E⊗e Jahn–Teller model with spin–orbit splitting and split frequencies: second level of a sector

A doublet (σz = ±1, σ₊ = σ₋† = |↑⟩⟨↓|) couples to the two circular components a and b of an untruncated vibration. In units of a's quantum,
H = a†a + 2b†b + σz + 0.2(aσ₊ + a†σ₋) + 0.2(b†σ₊ + bσ₋).
Enclose the second-lowest eigenvalue E among the states that H connects to |0,0,↓⟩ (no quanta in a, none in b).

Bounds are rounded outwards (lower ones down, upper ones up). Gaps and percentage errors come from the printed numbers.

aσ₊ annihilates |0,0,↓⟩, and b†σ₊ and a†σ₋ alternately generate |0,0,↓⟩, |0,1,↑⟩, |1,1,↓⟩, |1,2,↑⟩, |2,2,↓⟩, …. In this chain d(n) = ⟨n|H|n⟩ and β(n) = ⟨n−1|H|n⟩², counting sites from 0.
|j,j,↓⟩: d(2j) = j + 2j − 1 = 3j − 1, β(2j) = 0.04j.
|j,j+1,↑⟩: d(2j+1) = j + 2(j+1) + 1 = 3j + 3, β(2j+1) = 0.04(j+1).
Thus d = −1, 3, 2, 6, 5, 9, 8, 12, … and β = 0, 0.04, 0.04, 0.08, 0.08, 0.12, 0.12, 0.16, ….

For any weight q > 0, a link can lower the energy by at most qψ(n)² + (β/q)ψ(n−1)², by a completed square. So H ≥ diag R, with R(n) = d(n) − q(n) − β(n+1)/q(n+1) and q(0) = 0. For the tail, q(2j) = 1.25j and q(2j+1) = 1.25(j+1) give
R(2j) = 3j − 1 − 1.25j − 0.032 = 1.75j − 1.032,
R(2j+1) = 3j + 3 − 1.25(j+1) − 0.032 = 1.75j + 1.718.
Beyond site 4, R(n) ≥ R(6) = 4.218 ≥ x = 1.942, so there the pivots of H − x, eliminated inwards by p(n) = d(n) − x − β(n+1)/p(n+1), are at least q(n). From q(5) = 3.75, rounding down:
p(4): 3.058 − 0.12/3.75 → 3.026
p(3): 4.058 − 0.08/3.026 → 4.031
p(2): 0.058 − 0.08/4.031 → 0.038
p(1): 1.058 − 0.04/0.038 → 0.005
p(0): −2.942 − 0.04/0.005 → −10.942
With one negative pivot, Sylvester's law of inertia allows at most one level below x, so E ≥ 1.942.

Cutting the chain after site 4 can only raise each level (Ritz). At x = 1.944, rounding up:
p(4): 3.056 → 3.056
p(3): 4.056 − 0.08/3.056 → 4.03
p(2): 0.056 − 0.08/4.03 → 0.037
p(1): 1.056 − 0.04/0.037 → −0.025
p(0): −2.944 + 0.04/0.025 → −1.344
Two are negative, so E < 1.944.

Likewise, with more digits and enough sites to converge, for levels 1 to 3:
level | uncoupled | lower | upper
1 | −1 | −1.0101 | −1.0100
2 | 2 | 1.9427 | 1.9428
3 | 3 | 3.0471 | 3.0472
Levels 2 and 3 stay at least 1.10 apart.

Levels 1 to 3 have the mean spacing D ≈ 2.03. Each row is a separate certificate, whose pivots keep more digits than the worked ones.
last site kept | lower (pivots) | upper (chain cut there) | gap/D | time
1 | 0.71 (tail) | 3.01 | 1.1 | 3 ms
2 | 1.931 | 1.962 | 0.015 | 4 ms
3 | 1.94277 | 1.94293 | 7.9e-5 | 4 ms
4 | 1.9427972 | 1.9427986 | 6.9e-7 | 4 ms
5 | 1.9427978200 | 1.9427978232 | 1.6e-9 | 4 ms
(tail): set by the least R further out.

The uncertified eigenvector's largest weights are 96.2% on |1,1,↓⟩ and 3.4% on |0,1,↑⟩, with ⟨a†a⟩ ≈ 0.966, ⟨b†b⟩ ≈ 1.00 and ⟨σz⟩ ≈ −0.923. Second-order perturbation theory about site 2 gives 2 − 0.04/1 − 0.08/4 ≈ 1.9400, which is too low by 0.14% of D.